Bounds on ground-state correlations in the attractive Hubbard model on the rectangular lattice at n = 2/3

Spin-½ electrons move on an infinite two-dimensional lattice. The bond vectors, in the lattice basis, are of two types:
  α (chains): (1,0), with t = 1
  β (between chains): (0,1), with t = 0.8
Each site has four bonds.

  H = −Σ_bonds t T_ij + Σ_sites U d_i,

with T_ij = Σ_σ (c†_iσ c_jσ + h.c.), n_i = n_i↑ + n_i↓ and d_i = n_i↑ n_i↓. Here U = −4. There are n = 2/3 electrons per site, and e is the ground-state energy per site. What can be proved about ⟨d(00)⟩ and ⟨S(00)·S(01)⟩, with S_i the spin at i, and about other local means, in any ground state averaged over the translations and point symmetries of H? Sites are named by position, so 10 is the site at (1,0).

Bounds and proved ranges are rounded outwards (lower ends down, upper ends up). Percentages and ratios come from the printed numbers.

Averaging also over spin rotations changes none of the means bounded here. The state's expectation values (moments) have the given density, and obey four more kinds of constraint. Minimizing and maximizing a mean over all symmetric moments that do so is a semidefinite program, whose dual certifies the range.

Positivity: ⟨O†O⟩ ≥ 0 for every O on one bond, and for all linear combinations of the following. Operators are taken from windows: those of radius 0 to 3, counted in bonds, around the site 00 hold 1, 5, 13 and 25 sites. The largest supplies c_i; b_i. That of radius 1 supplies S_i; {n_i, n_i²}; c_i c_i; c†_i c_j; c_i c_j; ñ_i c_j; S_i c_j; c†_i c_j c_j; S_i S_j; S_i c_l; S_i b_j. Here a pair i, j is a bond; l is two bonds from i; ñ_i = n_i − 1; b_iσ = (2n_i,−σ − 1)c_iσ. Adjoints and all spin components are included. Positivity is also imposed for all O on the sites 00 01 10 11. These involve 815 moments and give e ≥ −2.120.

Energy: a ground state lies below every trial state. Uncorrelated sites, filled at random so as to minimize just the on-site terms, have energy −4/3. A BCS state (on-site pair amplitudes up to 0.33) gives e ≤ −1.950. Separate strips holding 7/8 of the bonds, in matrix-product states of bond dimension 120, give e ≤ −1.924. So the moments' energy is held below −1.950.

Stationarity: ⟨[H, O]⟩ = 0 for every number-conserving O. A search among O of low degree gave nine independent equations with no new moments, raising the bound to −2.118. Examples follow. We write P_ij = c†_i↑ c†_i↓ c_j↓ c_j↑ + h.c., X_ij = Σ_σ (c†_iσ c_jσ + h.c.) n_i,−σ, Y_ij = Σ_σ (c†_iσ c_jσ + h.c.)(n_i,−σ − n_j,−σ)², S_ij = ½ c†_i σ c_j + h.c. (σ being the Pauli matrices) and R_kij = c†_k↑ c†_k↓ (c_i↓ c_j↑ + c_j↓ c_i↑) + h.c.
O = Σ_σ n_i,−σ c†_iσ c_jσ − h.c., with i = 20, j = 10, gives after merging equivalent terms
  4⟨d(10)⟩ − ⟨n(10) n(20)⟩ + 4⟨S(10)·S(20)⟩ + 2⟨P(10,20)⟩ − 2⟨Y(10,20)⟩ + 1.6⟨X(10,21)⟩ + ⟨X(00,20)⟩ − 0.8⟨n(20) T(10,21)⟩ + 3.2⟨S(20)·S(10,21)⟩ + 1.6⟨R(20,10,21)⟩ − 0.5⟨n(20) T(10,30)⟩ + 2⟨S(20)·S(10,30)⟩ + ⟨R(20,10,30)⟩ = 0.
Without stationarity, the moments found at the lowest and highest ⟨d(00)⟩ make it −0.83 and 1.27.
O = Σ_σ n_i,−σ c†_iσ c_jσ − h.c., with i = 02, j = 01, gives after merging equivalent terms
  3.2⟨d(01)⟩ − 0.8⟨n(01) n(02)⟩ + 3.2⟨S(01)·S(02)⟩ + 1.6⟨P(01,02)⟩ − 2⟨Y(01,02)⟩ + 2⟨X(01,12)⟩ + 0.8⟨X(00,02)⟩ − ⟨n(02) T(01,12)⟩ + 4⟨S(02)·S(01,12)⟩ + 2⟨R(02,01,12)⟩ − 0.4⟨n(02) T(01,03)⟩ + 1.6⟨S(02)·S(01,03)⟩ + 0.8⟨R(02,01,03)⟩ = 0.
Without stationarity, the moments found at the lowest and highest ⟨d(00)⟩ make it −0.65 and 0.97.

Stability: the state is a ground state of H − μN for some chemical potential μ, so ⟨O†[H − μN, O]⟩ ≥ 0. This is imposed for linear combinations of one-site operators from the window of radius 1. Since μ is unknown, they have to conserve N. For Hermitian O it is the sum rule ⟨[O, [H, O]]⟩ ≥ 0:
  O = d(00) gives 1.6⟨X(00,01)⟩ + 2⟨X(00,10)⟩ ≥ 0;
  O = n(00) gives 1.6⟨T(00,01)⟩ + 2⟨T(00,10)⟩ ≥ 0.

The table has the proved ranges as constraints are added, and then as some are weakened again.
constraints | ⟨d(00)⟩ | ⟨S(00)·S(01)⟩ | seconds
single bonds and energy | 0.015 to 0.328 | −0.452 to 0.100 | <0.1
positivity and energy | 0.129 to 0.297 | −0.110 to 0.027 | 6
+ stationarity | 0.141 to 0.264 | −0.097 to 0.022 | 6
+ stability | 0.141 to 0.264 | −0.097 to 0.022 | 6
no energy ceiling | 0.000 to 0.334 | −0.298 to 0.167 | 5
no energy ceiling and no stability | 0.000 to 0.334 | −0.308 to 0.167 | 5
For ⟨d(00)⟩, stationarity narrows the range by 27%. With no ceiling it is 2.7 times as wide. For ⟨S(00)·S(01)⟩, stationarity narrows the range by 13%. With no ceiling it is 3.9 times as wide.

With all constraints, the proved ranges are these, beside uncertified values.
mean | bonds apart | proved range | best trial state
⟨d(00)⟩ | 0 | 0.141 to 0.264 | 0.221
⟨T(00,10)⟩ | 1 | 0.325 to 0.996 | 0.659
⟨T(00,01)⟩ | 1 | 0.119 to 0.912 | 0.508
⟨T(00,02)⟩ | 2 | −0.513 to 0.567 | 0.020
⟨T(00,20)⟩ | 2 | −0.426 to 0.613 | 0.083
⟨S(00)·S(01)⟩ | 1 | −0.097 to 0.022 | −0.025
⟨S(00)·S(10)⟩ | 1 | −0.104 to 0.006 | −0.043
⟨S(01)·S(10)⟩ | 2 | −0.077 to 0.038 | −0.005
⟨S(00)·S(02)⟩ | 2 | −0.120 to 0.058 | −0.0002
⟨n(00) n(10)⟩ | 1 | 0.042 to 0.826 | 0.394
⟨n(00) n(01)⟩ | 1 | 0.034 to 0.914 | 0.413
⟨n(01) n(10)⟩ | 2 | 0.024 to 1.044 | 0.442
⟨n(00) n(20)⟩ | 2 | 0.000 to 1.149 | 0.444
⟨n(00) n(02)⟩ | 2 | 0.000 to 1.175 | 0.445
⟨P(00,01)⟩ | 1 | −0.361 to 0.500 | 0.253
⟨P(00,10)⟩ | 1 | −0.268 to 0.514 | 0.275

The sign of the spin correlation is left open for ⟨S(00)·S(01)⟩, ⟨S(00)·S(10)⟩, ⟨S(01)·S(10)⟩ and ⟨S(00)·S(02)⟩. The energy itself is known to 27% of the 0.617 gained over the uncorrelated sites: −2.118 ≤ e ≤ −1.950.